Frustrating spins 1/2 and 5/2 on an 11-site fragment of the face-centred cubic lattice

Sites 1…6, 8, 9, 10, 11 have spin s = 1/2; site 7 has spin s = 5/2. H = Σ J Sᵢ·Sⱼ over 24 bonds:
J = 2 on 1–7, 2–7, 7–9, 7–10
J = 1 on 1–3, 1–4, 1–6, 2–4, 2–5, 2–8, 3–9, 4–9, 4–10, 5–10, 6–9, 8–10, 9–11, 10–11
J = x on 1–9, 2–10, 3–6, 4–7, 5–8, 7–11
As x rises from 0, bound the first point x* at which the ground state's total spin changes.

Bounds are rounded outwards (lower ones down, upper ones up), and the intercepts and slopes of the states' lines are rounded up. Percentages come from the printed bounds.

Write H = A + xB. For x ≤ 0, Lieb–Mattis applies to the sublattices {1,2,9,10} and {3…8,11}, of spins 4×1/2 = 2 and 6×1/2 + 5/2 = 11/2, so S = 7/2. Let E be the lowest energy with S = 7/2, and F that of the other 7 sectors. Certified diagonalization (<0.1 s) gives, at x = 0:
S | multiplets | energy ≥ | slope ⟨B⟩ ≤
1/2 | 110 | −14.478 | 0.751
3/2 | 209 | −15.300 | 3.239
5/2 | 252 | −16.042 | 3.301
7/2 | 210 | −16.777 | 3.337
9/2 | 120 | −11.731 | 3.229
11/2 | 45 | −5.112 | 3.223
13/2 | 10 | 3.263 | 3.321
The one sector left out has energy ≥ 13.499.

Split B into solvable pieces, with S(…) summing spins:
  S₇·S(4,11) ≥ −1×(5/2 + 1) = −3.5
  S₁·S₉ ≥ −(1/2)×(1/2 + 1) = −0.75; likewise S₂·S₁₀
  S₃·S₆ ≥ −(1/2)×(1/2 + 1) = −0.75; likewise S₅·S₈
So B ≥ −3.5 − 2×0.75 − 2×0.75 = −6.5. By Weyl, F ≥ −16.042 − 6.5x while E's state at x = 0 gives E ≤ −16.776 + 3.337x, so x* ≥ 0.734/9.837 ≥ 0.0746.

E and F are concave, so they lie above their chords and below their states' lines ⟨A⟩ + x⟨B⟩. The spin holds while one of E's lines is under F's chords, and has changed once one of F's lines is under E's chords. A coarse scan first finds the spin changed at x = 0.5, so start there.
x = 0.5: E ≥ −15.141 with line −16.729 + 3.179x, and F ≥ −15.51 (S = 5/2) with line −15.767 + 0.518x.
  −16.729 + 3.179x minus F's chord is −0.687 at 0 and 0.3705 at 0.5, so x* ≥ 0.5×0.687/1.0575 ≥ 0.324.
  −15.767 + 0.518x minus E's chord is 1.01 at 0 and −0.367 at 0.5, so x* ≤ 0.5×1.01/1.377 ≤ 0.367.
x = 0.35: E ≥ −15.623 with line −16.758 + 3.245x, and F ≥ −15.601 (S = 5/2) with line −15.843 + 0.696x.
  [0, 0.35] is safe: at worst, at 0.35, −15.622 < −15.601.
  −16.758 + 3.245x minus F's chord is −0.02125 at 0.35 and 0.3745 at 0.5, so x* ≥ 0.35 + 0.15×0.02125/0.39575 ≥ 0.3580.
  −15.843 + 0.696x minus E's chord is 0.0236 at 0.35 and −0.354 at 0.5, so x* ≤ 0.35 + 0.15×0.0236/0.3776 ≤ 0.3594.
x = 0.36: E ≥ −15.5903 with line −16.7568 + 3.2405x, and F ≥ −15.5932 (S = 5/2) with line −15.8392 + 0.6835x.
  −16.7568 + 3.2405x minus F's chord is −0.021625 at 0.35 and 0.00298 at 0.36, so x* ≥ 0.35 + 0.01×0.021625/0.024605 ≥ 0.3587.
  −15.8392 + 0.6835x minus E's chord is 0.023025 at 0.35 and −0.00284 at 0.36, so x* ≤ 0.35 + 0.01×0.023025/0.025865 ≤ 0.3590.

So 0.3587 ≤ x* ≤ 0.3590. The width is 0.084% of the lower end, and Weyl's bound reached 21% of that end. To first order in x, S = 1/2 would cross at (−14.478 + 16.777)/(3.337 − 0.751) ≈ 0.889. Classical spins start to cant near 0.365. Further diagonalization finds a ground state with S = 5/2 at x = 0.36 and 0.5; S = 1/2 at x = 1, 1.5, 2, 3 and 5; S = 3/2 at x = 10.